Bazley's bounds for two particles on a 3-sphere, with inverse-quartic repulsion

Two spin-½ fermions on the surface of a 3-sphere in ℝ⁴ have H = −½(∇₁² + ∇₂²) + V, with V = 30/r⁴ along the chord r, for unit radius. E is the lowest level of symmetry ¹D°, whose states are functions of r times (x₁y₂ − x₂y₁)(z₁ − z₂) + (x₁z₂ − x₂z₁)(y₁ − y₂).

Bounds are rounded outwards (lower ones down, upper ones up); a tiny safety margin can shift even round values. Gaps come from the printed numbers.

Write the state as f(r) times the free state with orbital momenta 1 and 2. On f, H = 11/2 + K + V, and means ⟨…⟩ have the weight r⁶(4 − r²)^(3/2) on [0, 2]. Here Krᵏ = ¼k(k + 10) rᵏ − k(k + 5) rᵏ⁻², so Kr² = −14 + 6r². ⟨Krᵏ⟩ = 0 gives ⟨r⁻⁴⟩ = 1/3, ⟨r⁻²⟩ = 1/2, ⟨r²⟩ = 7/3, ⟨r⁴⟩ = 6, ⟨r⁶⟩ = 33/2 and ⟨r⁸⟩ = 143/3.

K has eigenfunctions f₀ = 1 and f₁ = 1 − (3/7)r², at 0 and 6, and ⟨f₁²⟩ = ⟨1 − (6/7)r² + (9/49)r⁴⟩ = 1 − 2 + 54/49 = 5/49. If P projects on the first n, Schwarz's inequality gives Bazley's V ≥ P(PV⁻¹P)⁻¹P. K plus this smaller operator is an n × n matrix with all other levels untouched, so its levels are lower bounds. V⁻¹ = r⁴/30 needs
⟨f₀|r⁴|f₀⟩ = ⟨r⁴⟩ = 6
⟨f₀|r⁴|f₁⟩ = ⟨r⁴ − (3/7)r⁶⟩ = 6 − 99/14 = −15/14
⟨f₁|r⁴|f₁⟩ = ⟨r⁴ − (6/7)r⁶ + (9/49)r⁸⟩ = 6 − 99/7 + 429/49 = 30/49.
Normalized, V⁻¹ ≈ [[0.2000, −0.1118], [−0.1118, 0.2000]], which is inverted before rounding.
n = 1 gives the level 30/6 ≈ 5.000 < 6, so E − 11/2 ≥ 5.000.
For n = 2, inverting and adding K gives [[7.273, 4.066], [4.066, 13.273]], with lowest eigenvalue 10.273 − √(3² + 4.066²) ≈ 5.220 < 14, so E − 11/2 ≥ 5.220.

From above, ⟨1/r⁴ − (3/7)/r²⟩ = 1/3 − 3/14 = 5/42 and ⟨1/r⁴ − (6/7)/r² + 9/49⟩ = 1/3 − 3/7 + 9/49 = 13/147 give the Ritz matrix [[10.000, 11.180], [11.180, 32.000]], with lowest eigenvalue 21 − √(11² + 11.180²) ≈ 5.316. Here are the bounds on E − 11/2, with gaps relative to V's shift of this level, about 5.24.
n | lower | upper | gap
1 | 5.000 | 10.001 | 95%
2 | 5.220 | 5.316 | 1.8%
4 | 5.2364 | 5.2392 | 0.053%
8 | 5.237859 | 5.237873 | 0.00027%
16 | 5.2378633059 | 5.2378633131 | 1.4×10⁻⁷%
Altogether 10.7378633059 ≤ E ≤ 10.7378633131.